Moment hierarchy for the mixed-spin (1/2, 3/2) Heisenberg model on the Union Jack lattice, J = (1, 1)

Spins 1/2 (A sites) and 3/2 (B sites) sit on the infinite Union Jack lattice (the dual of the tiling 4.8²). Its 2D cell has two sites (A, B), and A(1,0) is A shifted by (1,0) cells. Each cell's six bonds form two symmetry classes:
class 1, J₁ = 1: A–A(1,0), A–A(0,1) (making a connected net)
class 2, J₂ = 1: A–B, A–B(1,0), A–B(0,−1), A–B(1,−1) (making a connected net)
H = Σ J Sᵢ·Sⱼ counts each bond once, with ħ = 1. Bound the ground-state energy per site, e.

Bounds and proved ranges are rounded outwards (lower ends down, upper ends up), and a tiny safety margin can shift even round values. Gaps and percentages come from the printed numbers.

Let c₁, c₂ be the means of ⟨S·S⟩ over each class. Then e = c₁ + 2c₂. Adding angular momenta shows 4c₂ ≥ −7/2 on a four-arm star (A, B, B(1,0), B(0,−1), B(1,−1)) and 4c₁ + 4c₂ ≥ −7/2 on a square pyramid (B, A, A(−1,1), A(−1,0), A(0,1)). Multiplying by 0.25 and 0.25 and summing gives e ≥ −1.7500.

Any state bounds e from above. These repeat a unit along the given cell vectors, perhaps with commuting or disjoint gates on top, so that interval arithmetic can evaluate them on the infinite lattice.
optimized unit | repeated by | e ≤
two unentangled spins | (1,0) (0,1) | −1.25 + 10⁻⁶
two spins with 6 commuting gates exp(−iθSᶻSᶻ), one a bond, in local axes | (1,0) (0,1) | −1.4769
one 11-site and one 9-site cluster | (4,−2) (1,2) | −1.4283
one 11-site and one 9-site cluster joined by four 3-site and two 2-site gates | (4,−2) (1,2) | −1.4814

The matrix ⟨P†Q⟩ over any list of operators is positive semidefinite in every state. A ground state averaged over symmetries keeps its energy, so entries can be equated under translations and 8 point operations, and many vanish or coincide by spin symmetries and time reversal. Optimizing over the remaining entries, or moments, is a semidefinite program, whose dual certificate is verified in interval arithmetic. Lists are centred on A and B, with 1 included, and reach is the sum of an operator's sites' distances from the centre, in bonds. For example, with A, A(1,0), B as sites 0 to 2, the matrix's real part, summed over components, includes
P \ Q | S₀ | S₁ | S₂ | iS₀×S₁ | iS₀×S₂
S₀ | 3/4 | c₁ | c₂ | −c₁ | −c₂
S₁ | c₁ | 3/4 | ⟨S₁·S₂⟩ | c₁ | 0
S₂ | c₂ | ⟨S₁·S₂⟩ | 15/4 | 0 | c₂
iS₀×S₁ | −c₁ | c₁ | 0 | 3/8 − (1/2)c₁ | (1/2)⟨S₁·S₂⟩
iS₀×S₂ | −c₂ | 0 | c₂ | (1/2)⟨S₁·S₂⟩ | 15/8 − (1/2)c₂

rung | operators added (how many at each centre) | moments | e ≥ | relative gap to −1.4814 | uncertified c₁, c₂ | seconds
1 | Sᵢ to reach 1 (9+5) | 7 | −2.6042 | 76% | 0.75, −1.68 | <0.1
2 | Sᵢ to reach 3 (49+45) | 41 | −2.6042 | 76% | 0.75, −1.68 | <0.1
3 | Sᵢ·Sⱼ on bonds to reach 5 (96+84) | 187 | −1.8274 | 23% | 0.21, −1.02 | 0.3
4 | Sᵢ×Sⱼ on bonds to reach 5 (96+84) | 472 | −1.5968 | 7.8% | 0.20, −0.90 | 0.9
5 | rank-2 SᵢSⱼ on bonds to reach 5 (96+84) | 472 | −1.5968 | 7.8% | 0.20, −0.90 | 1
6 | products of spins two steps apart to reach 2 (108+54) | 1238 | −1.5124 | 2.1% | 0.20, −0.86 | 4
7 | three-spin products to reach 2 (112+24) | 1388 | −1.5084 | 1.8% | 0.21, −0.86 | 6
8 | Sᵢ·Sⱼ on bonds to reach 9 (280+268); Sᵢ×Sⱼ on bonds to reach 6 (120+112); rank-2 SᵢSⱼ on bonds to reach 9 (280+268); products of spins two steps apart to reach 4 (456+330); three-spin products to reach 3 (240+120) | 6465 | −1.5056 | 1.6% | 0.21, −0.86 | 200
Rank 2 is the symmetric traceless part of the tensor product, and pairs two steps apart get all three products. Three-spin products live on connected triples, as Sᵢ(Sⱼ·Sₖ) and Sᵢ·(Sⱼ×Sₖ). The levels of a four-arm star require 4c₂ ≥ −3.5, but rungs 1, 2, 3, 4 and 5 have −6.72, −6.72, −4.08, −3.60 and −3.60. Rung 6 has −3.44.

Starting from rung 7's −1.5084, each group of operators is either dropped or extended by one shell, and the extensions' gains were used to choose rung 8:
operators | e ≥ if dropped | next reach (how many) | moments | e ≥ if extended
Sᵢ | −1.5132 | 4 (81+77) | 1741 | −1.5083
Sᵢ·Sⱼ on bonds | −1.5101 | 6 (120+112) | 1493 | −1.5083
Sᵢ×Sⱼ on bonds | −1.5113 | 6 (120+112) | 1597 | −1.5083
rank-2 SᵢSⱼ on bonds | −1.5084 | 6 (120+112) | 1702 | −1.5084
products of spins two steps apart | −1.5121 | 3 (228+150) | 1965 | −1.5071
three-spin products | −1.5124 | 3 (240+120) | 2081 | −1.5070
Dropping Sᵢ costs most, 0.0048 or 18% of that rung's gap. Adding Sᵢ·Sⱼ on bonds gained 0.7768 at first, but only 0.0017 of that is lost by dropping them now.

Rung 8 raises the −1.7500 worked out above to −1.5056, with a separate certificate that isn't printed. So −1.5056 ≤ e ≤ −1.4814, which is 0.2314 to 0.2556 below the unentangled state's −1.25. Diagonalizing 12 sites with periods (2,−2) (1,2) gives an uncertified −1.5067, which the lower bound rules out for the infinite lattice. Minimizing and maximizing a mean under rung 7 and e ≤ −1.4814 bounds it too.
symmetry-averaged mean | rung 8, uncertified | best trial state | proved range
c₁ | 0.207 | 0.210 | 0.151 to 0.234
c₂ | −0.857 | −0.846 | −0.862 to −0.816
S·S on A–A(1,1) (2 steps) | 0.191 | not run | 0.132 to 0.229
S·S on A–B(−1,0) (2 steps) | −0.591 | not run | −0.695 to −0.438
S·S on A–B(−1,1) (3 steps) | −0.600 | not run | −0.766 to −0.344
S·S on A–A(2,1) (3 steps) | 0.172 | not run | 0.063 to 0.237
S·S on A–A(2,2) (4 steps) | 0.180 | not run | not run

At other values of J₂, rung 7 and a state with commuting gates, its repeating unit and angles chosen afresh for each row, give these bounds, beside the rung's uncertified means:
J₂ | e ≥ | e ≤ | relative gap | c₁ | c₂ | S·S on A–A(1,1)
0.25 | −0.4253 | −0.3852 | 10% | −0.27 | −0.31 | 0.21
0.5 | −0.6739 | −0.6403 | 5.2% | 0.02 | −0.70 | 0.19
0.75 | −1.0811 | −1.0535 | 2.6% | 0.19 | −0.85 | 0.18
1.25 | −1.9376 | −1.9010 | 1.9% | 0.21 | −0.86 | 0.20
1.5 | −2.3675 | −2.3252 | 1.8% | 0.21 | −0.86 | 0.20
2 | −3.2282 | −3.1742 | 1.7% | 0.22 | −0.86 | 0.20